Weighted cluster bounds for the ionic Hubbard model on the CdSO₄ net at n = 7/8

Spin-½ electrons move on an infinite three-dimensional lattice with sites A, B, C and D in each cell. Each cell's bonds, with the far end's cell offset in brackets, are of two types:
  α: A–B, C–D, B–A(0,0,1), D–C(0,0,1)
  β: A–C, D–B(1,0,0), D–B(0,1,0), C–A(1,1,0)
Each site has four bonds.

  H = −Σ_bonds t T_ij + Σ_sites [U d_i + ε n_i],

with T_ij = Σ_σ (c†_iσ c_jσ + h.c.), n_i = n_i↑ + n_i↓ and d_i = n_i↑ n_i↓. Here t = 1 and U = 4; ε = −1 on A and D; ε = 1 on B and C. There are n = 7/8 electrons per site, or 7/2 per cell, and e is the ground-state energy per site. How well do clusters of 2 to 8 sites, and stars, bound e from below?

Bounds are rounded outwards (lower ones down, upper ones up), and levels are rounded down unless marked “about”. Unless stated otherwise, gaps and percentages come from the printed numbers.

Single bonds. Sharing each site's terms equally among its bonds writes H − μ Σ n_i, with μ = −2.2, as a sum of two-site operators h.
  α, 4 per cell (1 = A, 2 = B): h = −T_12 + (d_1 + d_2) + 0.3 n_1 + 0.8 n_2. Its covalent and two ionic singlets form [[1.1, −√2, −√2], [−√2, 1.6, 0], [−√2, 0, 2.6]]. With N = 0 to 4 electrons the lowest levels are 0, 0.55 − 0.25√17 ≥ −0.4808, −0.4986, 2.65 − 0.25√17 ≥ 1.6192 and 4.2.
  β, 4 per cell (1 = A, 2 = C): the same h as α.
A cell has ⟨Σ n_i⟩ = 3.5, so e ≥ [4 × (−0.4986) + 4 × (−0.4986) − 2.2 × 3.5]/4 = −2.9222.

Stars. Give each site its own terms, with μ = 1.5, and half of each of its bonds. Its neighbours then enter through a single orbital 2, with hopping ½√(Σt²).
  A and D: Σt² = 4 × 1², so h = −T_12 + 4 d_1 − 2.5 n_1, with lowest levels 0, −1.25 − 0.25√41 ≥ −2.8508, −3.7576, −3 and −1 for N = 0 to 4.
  B and C: Σt² = 4 × 1², so h = −T_12 + 4 d_1 − 0.5 n_1, with lowest levels 0, −0.25 − 0.25√17 ≥ −1.2808, −1.9374, 1.25 − 0.25√65 ≥ −0.7656 and 3 for N = 0 to 4.
So e ≥ [2 × (−3.7576) + 2 × (−1.9374) + 1.5 × 3.5]/4 = −1.5350.

Upper bounds come from trial states. Uncorrelated sites, filled at random so as to minimize just the on-site terms, have energy −0.125. A Hartree–Fock state (local spins up to 0.23, a net spin of 0.06 per site) gives e ≤ −1.1160. Separate rods holding 11/16 of the bonds, in matrix-product states of bond dimension 50, give e ≤ −0.9044. A gap is the distance from a lower bound to −1.1160, relative to the energy −0.125 + 1.1160 = 0.9910 gained over the uncorrelated sites.

Anderson's clusters. Averaging a ground state over the lattice's symmetries keeps its energy and gives equivalent terms equal means. The equivalent sites are A ~ D and B ~ C. So if a cluster operator h has the same total coefficient, for each type of term, as one cell of H − μ Σ n_i, then 4e − 3.5μ = ⟨h⟩, which is at least the lowest level λ of h over all sectors of particle number and Sᶻ. Each bound has its own best μ, and a cluster's means refer to a mixture of the lowest states of h with the right density. The table gives the lower bound on e when each total is shared equally, and when the shares are optimized. Sites are named by position, so B100 is site B of cell (1,0,0).
row | sites | shape | bonds | largest sector | equal weights | optimized | gap | seconds
(a) | A000 B000 C000 | path | 1α 1β | 9 | −2.3330 | −2.3330 | 123% | <0.1
(b) | A000 B000 C000 D000 | path | 2α 1β | 36 | −2.2257 | −2.1417 | 104% | <0.1
(c) | B000 A001 B001 C001 | star | 2α 1β | 36 | −2.0178 | −1.9822 | 87% | <0.1
(d) | C000 D000 C001 B010 B100 | star | 2α 2β | 100 | −1.5858 | −1.5858 | 47% | <0.1
(e) | A000 B000 C000 D000 A001 C001 | 6-ring | 4α 2β | 400 | −2.0688 | −2.0094 | 90% | 0.3
(f) | A000 C000 D000 C001 B010 B100 | tree | 2α 3β | 400 | −1.8316 | −1.5822 | 47% | 0.6
(g) | A000 B000 C000 D000 A001 C001 B010 | 6-ring, one dangling site | 4α 3β | 1225 | −2.0170 | −1.9144 | 81% | 1
(h) | B000 D000 A001 B001 C001 D001 A111 | tree | 4α 2β | 1225 | −1.8328 | −1.5671 | 46% | 1
(i) | C000 D000 A010 B010 C010 D010 A110 B110 | 8-ring | 4α 4β | 4900 | −1.9393 | −1.9393 | 83% | 3
(j) | C000 D000 A001 C001 D001 B010 B100 A111 | tree | 3α 4β | 4900 | −1.7322 | −1.5012 | 39% | 6
With equal weights (e), (f), (g), (h), (i) and (j) each lose to some smaller cluster. Optimized, (f) with 6 sites beats every equal-weight row. At equal size, optimized (f) beats (e), (h) beats (g) and (j) beats (i) despite having fewer bonds.

Number the sites as listed, from 1. Row (b) has bonds α 12 34, β 13. Its optimized weights, at μ = 0.41, round to
  h = −1.53 T_12 − 2.47 T_34 − 4 T_13 + 6.4 d_1 + 1.6 d_4 + 1.06 d_2 + 6.94 d_3 − 2.5 n_1 − 0.32 n_4 + 0.28 n_2 + 0.9 n_3.
With 0, 1, 2, … electrons the lowest levels are about 0.00, −5.77, −9.48, −9.999, −10.005, −8.25, −6.06, 1.86, 12.72. The proved minimum gives e ≥ [−10.0048 + 0.41 × 3.5]/4 ≥ −2.1425. A separate certificate, not shown, has less rounded coefficients, and its own minimum over all particle numbers gives −2.1417.

Row (c) has bonds α 12 23, β 24. Its optimized weights, at μ = 1.83, round to
  h = −4(T_12 + T_23)/2 − 4 T_24 + 8 d_2 + 8 d_4 − 5.66 n_2 − 1.66 n_4.
The levels are about 0.00, −8.81, −14.334, −14.335, −14.335, −14.335, −13.74, −7.71, 1.36. The proved minimum gives e ≥ [−14.3347 + 1.83 × 3.5]/4 ≥ −1.9825. A separate certificate with less rounded coefficients gives −1.9822.

Row (f) has bonds α 23 34, β 12 35 36. Its optimized weights, at μ = 1.44, round to
  h = −2.03 T_23 − 1.97 T_34 − 0.05 T_12 − 3.95(T_35 + T_36)/2 − 0.01 d_1 + 8.01 d_3 + 2.31 d_2 + 1.9 d_4 + 3.79(d_5 + d_6)/2 + 0.01 n_1 − 4.89 n_3 − 0.26 n_2 − 0.21 n_4 − 0.41(n_5 + n_6)/2.
The levels are about 0.00, −7.17, −11.25, −11.326, −11.370, −11.369, −11.353, −11.30, −9.93, −8.46, −6.77, −2.01, 4.48. The proved minimum gives e ≥ [−11.3705 + 1.44 × 3.5]/4 ≥ −1.5827. A separate certificate with less rounded coefficients gives −1.5822.

Row (j) has bonds α 12 24 45, β 26 27 34 48. In its certificate, at μ = 1.24, h is the sum over rows of the coefficient times the average of the operators.
operators | equal share | mean at equal shares (uncertified) | optimized coefficient, rounded
T_ij on α bonds, total −4:
  T_12 | 1/3 | 1.31 | −0.86
  T_24 | 1/3 | 0.66 | −2.11
  T_45 | 1/3 | 1.29 | −1.03
T_ij on β bonds, total −4:
  T_26, T_27 | 1/2 | 0.89 | −1.83
  T_34, T_48 | 1/2 | 0.87 | −2.17
d_i on A and D, total 8:
  d_2 | 1/4 | 0.25 | 7.94
  d_3, d_8 | 1/2 | 0.09 | 0.06
  d_5 | 1/4 | 0.18 | 0
d_i on B and C, total 8:
  d_1 | 1/4 | 0.03 | 0.23
  d_4 | 1/4 | 0.14 | 7.12
  d_6, d_7 | 1/2 | 0.03 | 0.65
n_i on A and D, total −4.48:
  n_2 | 1/4 | 1.07 | −4.46
  n_3, n_8 | 1/2 | 1.04 | −0.02
  n_5 | 1/4 | 1.08 | 0
n_i on B and C, total −0.48:
  n_1 | 1/4 | 0.46 | −0.04
  n_4 | 1/4 | 0.85 | −0.34
  n_6, n_7 | 1/2 | 0.73 | −0.1
The levels are about 0.00, −5.80, −8.78, −9.59, −10.334, −10.342, −10.346, −10.347, −10.346, −10.340, −10.324, −10.15, −9.93, −8.84, −7.42, −2.12, 6.08. The proved minimum gives e ≥ [−10.3468 + 1.24 × 3.5]/4 = −1.5017. A separate certificate with less rounded coefficients gives −1.5012. Equal weights let ⟨T_12⟩ exceed ⟨T_24⟩ by 0.65, and the optimum brings both to about 0.87.

Reweighting (j) gains 0.2310, or 37% of its gap at equal weights. By the unrounded bounds of separate runs, reweighting only d_i gives 33% of that gain, only T_ij gives 23% and only n_i gives 18%. Reweighting all but d_i gives 39%, all but T_ij gives 73% and all but n_i gives 72%.

The gap 0.3852 of (j) splits among the terms of H by the difference of their uncertified means:
term | coefficient per site | mean in the bound | in the best trial state | part of the gap
T_ij on α bonds | −1 | 0.8717 | 0.7816 | 0.090
T_ij on β bonds | −1 | 0.9163 | 0.7807 | 0.136
d_i on A and D | 2 | 0.1798 | 0.2703 | 0.181
d_i on B and C | 2 | 0.0583 | 0.0834 | 0.050
n_i on A and D | −0.5 | 1.0642 | 1.1362 | −0.036
n_i on B and C | 0.5 | 0.6858 | 0.6138 | −0.036

Result: −1.5012 ≤ e ≤ −1.1160, a gap of 39%. The lower bound comes from the separate certificate for row (j).